An electron in a plane on a dipole of charges ±1 at a separation of 0.6: finding a lower bound with a short, complete proof

An electron moves in the xz plane around two fixed point charges on the z axis: A, of charge 1, at z = −0.3, and B, of charge −1, at z = 0.3. Its distances are a from A and b from B. E is the ground-state energy. In atomic units, without the constant Coulomb energy between A and B,
  H = −∇²/2 + V, with V = 1/b − 1/a.
A large variational calculation gives E ≈ −0.48967 (computed), and the continuum starts at 0. The task is to prove a lower bound without a basis set.

The configurations are |a − b| ≤ 0.6 ≤ a + b. Let c = (a² + b² − 0.36)/(2ab), the cosine of the angle between the directions to A and B. The lowest state is unique and has no nodes, so it is a function of a and b. With Δ = ∇²,
  |∇a|² = 1, |∇b|² = 1, ∇a·∇b = c, Δa = 1/a, Δb = 1/b.

The local energy of φ = exp(−S) is
  W = Hφ/φ = V + ΔS/2 − |∇S|²/2.
For any state ψ of this form, integration by parts gives ⟨ψ|H − W|ψ⟩ = ∫|∇ψ − ψ∇φ/φ|²/2 ≥ 0, so E ≥ inf W (Barta's inequality). Here S must be finite inside the region. It may have cusps, but no kink across a line, which would add a delta function to W. To be checked by hand, the proof must be short, so allow at most 20 terms in the numerator of W minus a constant, as one fraction in a and b. Limits are for ε → 0⁺. Proved bounds are rounded outwards.

A beam search adds simple terms to S one at a time, within that limit, with constants sized from the variational calculation. At each step it keeps up to three forms of S, judged by their gap to the computed E and the length of the numerator, and in all it tries about 40. The steps below retrace the winning form, and show in hindsight that all but the last fall short of the final bound. Each new term is compared with others that are picked afterwards, from those that do clearly worse, or from the best few of those that are too long for the search.

Start with S = αa + βb, for which
  W = (α − 2)/(2a) + (β + 2)/(2b) − α²/2 − β²/2 − αβc.
A search over simple configurations finds a few that bound inf W from above.
  At a = ε, b = 0.6 + ε (at A), εW tends to C₁ = α/2 − 1, which must not be negative.
  At a = 1/ε + 0.6, b = 1/ε (far away, on the axis, on the side of B), W tends to W₁ = −α²/2 − αβ − β²/2.
  At a = 0.25, b = 0.35 (between A and B, on the side of A), W is W₂ = −α²/2 + αβ − β²/2 + 2α + 10β/7 − 8/7.
So inf W ≤ 3W₁/4 + W₂/4 + 5C₁/2 = −α²/2 − αβ/2 − β²/2 + 7α/4 + 5β/14 − 39/14 = −1265/1176 − (4α + 2β − 7)²/32 − (42β + 29)²/4704. Whatever the coefficients, that is at most −1.07.

Some candidates for a term γf, with all the coefficients optimized (computed):
  f | terms in the numerator | best γ | inf W
  a² | 10 | no gain (meaning under about 1% of what is left to gain)
  b²/(1 + b) | 18 | −1.3 | −0.84
  ln(1 + a + b) | 15 | 0.49 | −0.70
  ab | 12 | no gain
  ln(0.5 + b) | 12 | 0.65 | −0.83
  ln(0.5 + a²) | 18 | 0.21 | −1.10
  ab/(3 + a + b) | 28 | −1.8 | −0.62
  ln(1 + a² + b²) | 28 | 0.35 | −0.96
The winning form has f = ln(1 + a + b), for which Δf = 1/(a(1 + a + b)) + 1/(b(1 + a + b)) − 2(1 + c)/(1 + a + b)², so that S = αa + βb + γ ln(1 + a + b).
The optimum has α ≈ 1.75, β ≈ −0.574 and γ ≈ 0.486. To leave room to round the coefficients, aim for E ≥ −0.73.

Round the coefficients to fractions one at a time, optimizing the rest again. Repeat with larger denominators, and keep the shortest proof found. With S = 7a/4 − 7b/12 + ln(1 + a + b)/2,
  ∂S/∂a = 7/4 + 1/(2(1 + a + b)) = (9 + 7a + 7b)/(4(1 + a + b))
  ∂S/∂b = 1/(2(1 + a + b)) − 7/12 = −(1 + 7a + 7b)/(12(1 + a + b))
  ΔS = 7/(4a) − 7/(12b) + 1/(2a(1 + a + b)) + 1/(2b(1 + a + b)) − (1 + c)/(1 + a + b)²
Multiply W + 0.73 by D = 7200ab(1 + a + b)², which is positive, one part at a time:
  D(V + 0.73) = 7200a − 7200b + 14400a² + 5256ab − 14400b² + 7200a³ + 17712a²b + 3312ab² − 7200b³ + 5256a³b + 10512a²b² + 5256ab³
  DΔS/2 = 648 − 300a + 8100b − 4200a² + 8400ab + 12600b² − 2100a³ + 2100a²b + 10500ab² + 6300b³
  D|∇S|²/2 = 225ab(9 + 7a + 7b)² − 3(1 + 7a + 7b)(9 + 7a + 7b)(−9 + 25a² + 25b²) + 25ab(1 + 7a + 7b)²
    = 243 + 1890a + 1890b + 648a² + 20896ab + 648b² − 5250a³ + 23450a²b + 23450ab² − 5250b³ − 3675a⁴ + 4900a³b + 17150a²b² + 4900ab³ − 3675b⁴
  N = D(W + 0.73) = 405 + 5010a − 990b + 9552a² − 7240ab − 2448b² + 10350a³ − 3638a²b − 9638ab² + 4350b³ + 3675a⁴ + 356a³b − 6638a²b² + 356ab³ + 3675b⁴
W is lowest near a = 0.46, b = 0.87, so try simple squares, including some that are small there, along with factors that can't be negative in any configuration, and choose among them by linear programming:
  N = 2(2 + 5a − 5b)²(75 + 80a + 100b + 30a² + 60ab + 27b²) + 135(1 + 3a + 4a² − 4b²)² + 2(1 − b)²(280 + 27b)(−0.6 + a + b) + 470a(b − 2a)² + 6 + 52b/5 + 67a² + 46ab + 16b²/5 + 30a³ + 42a²b + 52b³/5 + 15a⁴ + 356a³b + 832a²b² + 2ab³ + 111b⁴
In the final forms, every term is a product of squares and of factors that are nonnegative in the allowed ranges, so W ≥ −0.73 everywhere, and E ≥ −0.73.